Local energies of the spin-(½, 3/2) XX bond-alternating chain

Each cell n ∈ ℤ has spins aₙ and bₙ of lengths ½ and 3/2 (ħ = 1), and

H = Σₙ [aˣₙbˣₙ + aʸₙbʸₙ − (bˣₙaˣₙ₊₁ + bʸₙaʸₙ₊₁)].

Bound the ground-state energy per cell, e, by Barta's inequality with Jastrow functions.

Bounds are rounded outwards (lower ones down, upper ones and ⟨H⟩ up). Gaps come from the printed bounds.

Turning a₁, b₂, a₃, b₄, … by π about z leaves no positive off-diagonal element. The ground state is then nonnegative, so for any ψ > 0, e is an average of the local energy Hψ/ψ per cell over configurations, and at least its minimum. For spins of length s and z component m, put ψ = φ Π √binomial(2s, s + m). A step from m to m ± 1 then contributes s ∓ m in place of a square root. A pattern lists the sites in the order a₁, b₁, a₂, … and repeats. Single and double arrows are m = ±½ and ±3/2.

For φ = 1 the local energy is 0 on ↑⇑, −1 on ↑↑, −2 on ↑↓, −3 on ↑⇓ and −2.5 on ↑↓↑⇓, and a search of all patterns finds nothing lower than −3.

For φ = Πₙ u^((bᶻₙ)²), lowering aᶻₙ and raising bᶻₙ multiplies φ by u^(2bᶻₙ + 1); lowering bᶻₙ and raising aᶻₙ₊₁, by u^(−2bᶻₙ + 1) (with the values before the move).

pattern | local energy | at u = 5/4
↑⇑ | 0 | 0.0000
↑↑ | −u² | −1.5625
↑↓ | −2 | −2.0000
↑⇓ | −3u⁻² | −1.9200
↑↓↑⇓ | −1 − 1.5u⁻² | −1.9600

Each piece of the local energy depends on at most two consecutive spins, so a configuration is a path through overlapping words, and the lowest is a cycle. The table shows a few, including the lowest from a search of them all, the pattern ↑↓, so e ≥ −2.

For φ = Πₙ u^(2 (aᶻₙbᶻₙ + bᶻₙaᶻₙ₊₁)) v^((bᶻₙ)²), lowering aᶻₙ and raising bᶻₙ multiplies φ by u^(−2bᶻₙ₋₁ − 2bᶻₙ + 2aᶻₙ₊₁ − 1) v^(2bᶻₙ + 1); lowering bᶻₙ and raising aᶻₙ₊₁, by u^(−2aᶻₙ + 2bᶻₙ + 2bᶻₙ₊₁ − 1) v^(−2bᶻₙ + 1).

pattern | local energy | at u = 19/20, v = 19/17
↑⇑ | 0 | 0.0000
↑↑ | −u⁻²v² | −1.3841
↑↓ | −2u² | −1.8050
↑⇓ | −3u⁶v⁻² | −1.7654
↑↑↓↓ | −u⁻² − 0.5u⁻²v² | −1.8001
↑↓↓⇑↓↓ | −2/3 − (1/3)v² − u²v⁻² | −1.80554

With words of four spins, the search finds no cycle below the pattern ↑↓↓⇑↓↓, so e ≥ −1.8056.

A matrix-product state of bond dimension 32 gives e ≤ −1.664. Each row below optimizes one factor for every product of z components of its type and of even degree. Distances count places in the order above. The factors printed above were simplified, so a row of the same type can do better. A gap is the distance to −1.664 as a fraction of |e| ≈ 1.664.

products | factors | e ≥ | gap | some lowest patterns | ⟨H⟩ in ψ | time
one site | 1 | −2 | 20% | ↓⇑, ↓↑ | −1.428 | 0.01 s
pairs, distance ≤ 1 | 3 | −1.804 | 8.4% | ↑↓, ↓↑, ↑↑↓↓ | −1.538 | 0.02 s
pairs, distance ≤ 2 | 5 | −1.733 | 4.1% | ↑↓, ↓↑, ↑⇑↓⇓ | −1.609 | 0.03 s
pairs, distance ≤ 3 | 7 | −1.711 | 2.8% | ↑↑↓↓, ↑↓↓↑, ↑↑↓↓↓↑ | −1.632 | 0.07 s
pairs, distance ≤ 4 | 9 | −1.704 | 2.4% | ↑↓, ↑↑↓↓, ↑↓↓↑ | not computed | 0.5 s
degree ≤ 4, distance ≤ 2 | 13 | −1.733 | 4.1% | ↑↓, ↑⇑↓⇓, ↑↑↑⇓ | −1.599 | 0.3 s
degree ≤ 4, distance ≤ 3 | 25 | −1.704 | 2.4% | ↑↓, ↑⇑↓↓↓↓, ↑↑↑↓↓↓ | −1.639 | 2 s

So local energies and that state give −1.704 ≤ e ≤ −1.664. The lower bound comes from the optimized factors of the row “degree ≤ 4, distance ≤ 3”, by a separate certificate that is not printed. For comparison, locally translation-invariant density matrices on six spins give e ≥ −1.694 (0.6 s), a gap of 0.030, which is 1.3 times narrower than the 0.040 of local energies. Altogether, with those density matrices, −1.694 ≤ e ≤ −1.664.